The 5gδ level of BBe⁸⁺ at R = 6 bohr

An electron in ℝ³ has H = −½Δ − 5/r_A − 4/r_B in atomic units, with A and B fixed 6 apart. In ξ = (r_A+r_B)/6 and η = (r_B−r_A)/6, 5gδ has axial angular momentum m = 2, no node in ξ and 2 nodes in η. We enclose the 5gδ eigenvalue E.

Bounds are rounded outwards (lower ones down, upper ones up). Gaps and percentages come from the printed numbers, unless stated otherwise.

At R = 0 the level is the 5g state of charge 9, at −81/50. 3dδ, 4fδ and 5gδ never cross, so at large R they end at −25/18 (n = 3 on A), −8/9 (n = 3 on B) and −25/32 (n = 4 on A), 5gδ with parabolic numbers n₁ = 0, n₂ = 1.

With E = −(1/18)p², 2r_Ar_B(H−E) splits into
X = −∂(ξ²−1)∂ + 4/(ξ²−1) + p²(ξ²−1) − 54ξ on ξ > 1 and Y = −∂(1−η²)∂ + 4/(1−η²) + p²(1−η²) − 6η on |η| < 1.
Let α be X's lowest eigenvalue, and β Y's third. Both grow with p, and they cancel at the p of 5gδ. So any p and λ with α ≥ λ ≥ −β prove E ≥ −(1/18)p², and the reverse inequalities prove the reverse.

For a lower bound take p = 5.23 and λ = −36.7, and put ν = 54/2p = 2700/523 and x = 10.46(ξ−1). Expand in Laguerre functions, f = x e^(−x/2) Σ cₖLₖ⁽²⁾(x), whose squared norms go as the binomials C(k+2,2). X is the diagonal 20.92(k+3/2) − ν(ν−1) − 54, plus D†D with D = x d/dx + x/2 − 2177/523, minus 20.92/(x+20.92). D†D is a sum of squares that link neighbouring k. The last term is −1 plus more squares, since f²x/(x+20.92) is the minimum of (f−d)² + xd²/20.92 over a second series d with coefficients dₖ. Dropping the squares that reach k ≥ 3 can only lower X + 36.7. It leaves a diagonal tail ≥ 54.3 and this form, exact in the proof and rounded here:
−8.409c₀² + 37.53c₁² + 200.6c₂² + (3.163c₀ + 3c₁)² + 3(2.163c₁ + 4c₂)² + (c₀ − d₀)² + 3(c₁ − d₁)² + 6(c₂ − d₂)² + 0.1434(d₀ − d₁)² + 0.5736(d₁ − d₂)².
Gaussian elimination, here and below on the exact form, gives the pivots 1.14 (d₀), 1.72 (c₀), 3.69 (d₁), 9.72 (c₁), 6.47 (d₂), 181 (c₂). Each negative one counts an eigenvalue under λ, and with no negative pivot, α ≥ −36.7.

On series Σ (2l+1)uₗPₗ⁽²⁾(η) of associated Legendre functions, Y − 36.7 has the form Σ C(l+2,4)[(2l+1)(l²+l−42.7)uₗ² + 6(l+3)(uₗ−uₗ₊₁)² + 27.3529(l+3)(l+4)(uₗ−uₗ₊₂)²/(2l+3)]. Dropping the squares that reach l ≥ 10 leaves a tail ≥ 67.3 and this symmetric 8×8 band matrix:
l | diagonal | to l+1 | to l+2 | pivot
2 | −36.27 | −30 | −117.2 | −36.3
3 | −226.3 | −180 | −638.2 | −201
4 | −48.51 | −630 | −2089 | 365
5 | 3361 | −1680 | −5302 | 5014
6 | 18400 | −3780 | −11488 | 3580
7 | 64080 | −7560 | −22301 | 41567
8 | 137509 | −13860 | – | 75193
9 | 332732 | – | – | 307730
With 2 negative pivots, β ≥ 36.7 and E ≥ −(1/18)(5.23)² ≥ −1.520.

For an upper bound keep every square, but set the coefficients with k ≥ 3 or l ≥ 10 to zero, which can only raise α and β. At p = 5.2, λ = −36.7 and ν = 135/26, X + 36.7 gives
−8.868c₀² + 35.80c₁² + 196.4c₂² + (3.192c₀ + 3c₁)² + 3(2.192c₁ + 4c₂)² + 6(1.192c₂)² + (c₀ − d₀)² + 3(c₁ − d₁)² + 6(c₂ − d₂)² + 0.1442(d₀ − d₁)² + 0.5769(d₁ − d₂)² + 1.442d₂²,
which is about −1.4 at (d₀, c₀, d₁, c₁, d₂, c₂) = (5, 6, −1, −1, 0, 0), so α < −36.7. Y − 36.7 gives Σ C(l+2,4)[(2l+1)(l²+l−42.7)uₗ² + 6(l+3)(uₗ−uₗ₊₁)² + 27.04(l+3)(l+4)(uₗ−uₗ₊₂)²/(2l+3)]:
l | diagonal | to l+1 | to l+2 | pivot
2 | −37.61 | −30 | −115.9 | −37.6
3 | −233.6 | −180 | −630.9 | −210
4 | −73.74 | −630 | −2065 | 320
5 | 3293 | −1680 | −5242 | 4772
6 | 18245 | −3780 | −11357 | 1486
7 | 63764 | −7560 | −22046 | 12493
8 | 176828 | −13860 | – | −306881
9 | 422523 | – | – | 445785
With 3 negative pivots, β < 36.7 and E < −1.502.

Keeping N Laguerre and L Legendre terms, and tuning p, gives these bounds on E. The spreads are the distances between the two bounds on α, and on β, at the true p.
N | L | α spread | β spread | lower | upper | gap/(−E) | time
0 | 0 | – | – | −3.67 | none | – | 9 ms
2 | 4 | 0.4 | 8 | −1.71 | −1.45 | 17% | 10 ms
2 | 6 | 0.4 | 2 | −1.590 | −1.503 | 5.8% | 9 ms
3 | 8 | 0.002 | 0.02 | −1.50878 | −1.50787 | 0.060% | 10 ms
3 | 10 | 0.002 | 0.0001 | −1.507989 | −1.507907 | 0.0054% | 10 ms
4 | 10 | 2×10⁻⁷ | 0.0001 | −1.5079277 | −1.5079232 | 0.00030% | 10 ms
4 | 12 | 2×10⁻⁷ | 3×10⁻⁷ | −1.507923413 | −1.507923393 | 1.3×10⁻⁶% | 9 ms
The first row, with no squares, solves 6p + 27/p − 729/p² = 41. With long cuts but one whole group of squares omitted, the bound is −2.80 without p²(1−η²) (86% too low), −1.75 without D†D (16% too low), −1.71 without 6(1−η) (13% too low) and −1.5133 without the differences of the dₖ (0.36% too low).

Uncertified, the eigenfunctions of X and Y for 5gδ have ⟨ξ⟩ = 1.396, ⟨ξ²⟩ = 1.997, ⟨η⟩ = 0.063 and ⟨η²⟩ = 0.349. So ⟨1/r_A⟩ = (1/3)(1.396 + 0.063)/(1.997 − 0.349) = 0.295, ⟨1/r_B⟩ = (1/3)(1.396 − 0.063)/(1.997 − 0.349) = 0.270. Their unrounded values give ⟨−½Δ⟩ = 1.05 and, by the virial theorem, dE/dR = 0.077.

Stretching BBe⁸⁺ in 5gδ, cuts that reach a gap of 0.01% before rounding give:
R | p | N | L | E
3 | 2.7 | 4 | 7 | [−1.6687, −1.6685]
6 | 5.2 | 3 | 9 | [−1.5081, −1.5079]
10 | 7.8 | 3 | 12 | [−1.2283, −1.2281]
15 | 11 | 3 | 14 | [−1.0674, −1.0673]
25 | 17 | 3 | 18 | [−0.94840, −0.94834]
50 | 33 | 3 | 26 | [−0.86312, −0.86308]
At R = 3 the level is below both its limits, so neither −81/50 nor −25/32 bounds it from below.